A lower bound from overlapping impurity models for a 12-site piece of the triangular lattice in the attractive Hubbard model

The sites, with one orbital each, lie on a triangular grid:

     1
   2   3   4
 5   6   7   8   9
          10  11
            12

The 21 nearest-neighbour bonds are 1–2–3–4, 5–6–7–8–9, 10–11–12, 1–3, 2–5, 2–6, 3–6, 3–7, 4–7, 4–8, 7–10, 8–10, 8–11, 9–11 and 10–12. The Hamiltonian is H = −t Σ hᵢⱼ + U Σ nᵢ↑nᵢ↓, where hᵢⱼ = Σσ (c†ᵢσ cⱼσ + h.c.) hops along a bond. Here t = 1 and U = −3, so energies are in units of t.

We bound E₀, the lowest energy of this finite lattice model with 10 electrons, by writing H as small impurity models plus free electrons.

Bounds are rounded outwards (lower ones down, upper ones up, after a tiny safety margin that can shift even round values). Gaps and their percentages come from the printed numbers.

The one-electron levels are −3.891, −2.935, −1.385, −0.669, −0.618, 0.463, 0.485, 1.363, 1.473, 1.618, 2 and 2.097, so 10 free electrons close a shell below a gap of 1.081. The best determinant found gives −25.703 and a Lanczos vector of spin 0 over 627,264 determinants gives E₀ ≤ −26.931. The difference, 1.228, serves as the correlation energy.

Let P be the spin-summed density matrix of free electrons at a temperature τ. For τ = 0.5, the best of seven tried for single sites, the chemical potential is −0.13 and the occupations, each rounded from its full value, are over 1.99, 1.99, 1.85, 1.49, 1.45, 0.47, 0.45, 0.10, 0.08, 0.06, 0.03 and 0.02. In P, site i is tied to just one other orbital, its bath fᵢ ∝ Σ Pᵢⱼcⱼ over j ≠ i. Since −3n↑n↓ = −1.5(n − 1)² − 1.5(n − 1), we take from H, for each site, the two-orbital piece −1.5(nᵢ − 1)² − vΣσ(c†ᵢσfᵢσ + h.c.) + a(nᵢ − 1) + b(Σσ f†ᵢσfᵢσ − 1), with fᵢ normalized. What remains has no interaction, and the lowest energies of all the parts add up to a lower bound, although the fᵢ overlap. A piece's lowest energy is taken over all electron numbers. Below, fᵢ is row i of 100P, rounded and without its smallest entries, for the first of the equivalent sites; v, a and b are tuned; and the slack is the piece's mean in the symmetry-averaged trial state less its bound.

sites | fᵢ ∝ | v | a | b | energy ≥ | slack
1, 9 | 48c₂ + 48c₃ − 14c₅ − 14c₇ − 12c₆ − 6c₈ + 6c₁₁ + 4c₁₂ + 3c₉ − 3c₁₀ | 0.41 | 0.17 | 0.19 | −1.8622 | 0.094
2, 11 | 48c₁ + 47c₅ + 39c₆ + 36c₃ − 12c₄ − 10c₇ − 8c₈ + 7c₁₁ + 6c₉ − 5c₁₀ + 4c₁₂ | 0.74 | 0.27 | 0.11 | −2.4293 | 0.075
3, 8 | 48c₁ + 39c₄ + 36c₂ + 35c₇ + 29c₆ − 10c₅ − 8c₁₁ − 6c₉ − 5c₁₀ | 0.54 | 0.29 | 0.19 | −2.0785 | 0.105
4 | 46c₇ + 39c₃ + 39c₈ − 15c₅ − 15c₁₂ − 12c₂ − 12c₁₁ − 4c₆ − 4c₁₀ | 0.51 | −0.06 | −0.17 | −2.0342 | 0.116
5, 12 | 52c₆ + 47c₂ − 15c₄ − 14c₁ − 10c₃ − 5c₇ + 4c₉ + 4c₁₁ | 0.48 | 0.23 | 0.24 | −1.9701 | 0.071
6, 10 | 52c₅ + 39c₂ + 35c₇ + 29c₃ − 12c₁ − 5c₈ − 5c₁₁ − 4c₄ − 3c₉ | 0.49 | 0.24 | 0.19 | −1.9882 | 0.100
7 | 46c₄ + 35c₃ + 35c₆ + 35c₈ + 35c₁₀ − 14c₁ − 14c₉ − 10c₂ − 10c₁₁ − 5c₅ − 5c₁₂ | 0.73 | 0.5 | 0.39 | −2.4012 | 0.075

The 12 pieces add up to at least −25.092. H's one-body matrix less theirs has eigenvalues e = −2.877, −1.936, −0.313, −0.249, −0.246, −0.243 (twice), −0.136, −0.022, 0.262, 0.283 and 0.821, and the remainder is Σ e(n − 1) over those orbitals, plus (U/2)(10 − 12) = 3. With 10 electrons Σ e(n − 1) is at least −6.344, so E₀ ≥ 3 − 6.344 − 25.092 = −28.436. The 12 pieces' slacks add up to 1.081, which is 72% of the 1.505 between this and the upper bound. The pieces take so much hopping that the gap at the Fermi level shrinks from 1.081 to almost nothing in the remainder.

With P unrounded, τ sets how far the baths reach. A piece can also be a bond with its baths (orthogonalized to it and each other), any one-body terms and tuned shares of U. Each bound is found and verified in about 0.1 s for sites and 1.0 s for bonds, and gaps are shares of the correlation energy.

τ | neighbours' share of Σ Pᵢⱼ², i ≠ j | E₀ ≥ from 12 sites | gap | E₀ ≥ from 21 bonds | gap
0.1 | 83% | −29.181 | 183% | −27.786 | 70%
0.2 | 85% | −29.006 | 169% | −27.760 | 68%
0.3 | 88% | −28.743 | 148% | −27.741 | 66%
0.5 | 93% | −28.450 | 124% | −27.692 | 62%
0.7 | 96% | −28.496 | 127% | −27.651 | 59%
1 | 98% | −28.700 | 144% | −27.630 | 57%
2 | 99.9% | −28.984 | 167% | −27.723 | 64%

Without baths, the bounds and gaps are −33.999 (576%) for sites, −32.013 (414%) for bonds, −30.197 (266%) for triples and −28.939 (164%) for connected sets of four. At best, −27.630 ≤ E₀ ≤ −26.931. At other U, the best of those temperatures give:

U | best determinant | E₀ ≤ | τ | E₀ ≥ from sites | gap | τ | E₀ ≥ from bonds | gap
−0.5 | −20.0640 | −20.1034 | 0.2 | −20.1879 | 214% | 0.1 | −20.1310 | 70%
−1 | −21.139 | −21.295 | 0.3 | −21.599 | 195% | 0.1 | −21.405 | 71%
−2 | −23.343 | −23.941 | 0.5 | −24.863 | 154% | 0.1 | −24.357 | 70%
−4 | −28.515 | −30.248 | 0.7 | −32.268 | 117% | 1 | −31.152 | 52%
−8 | −44.269 | −46.064 | 2 | −48.760 | 150% | 2 | −47.108 | 58%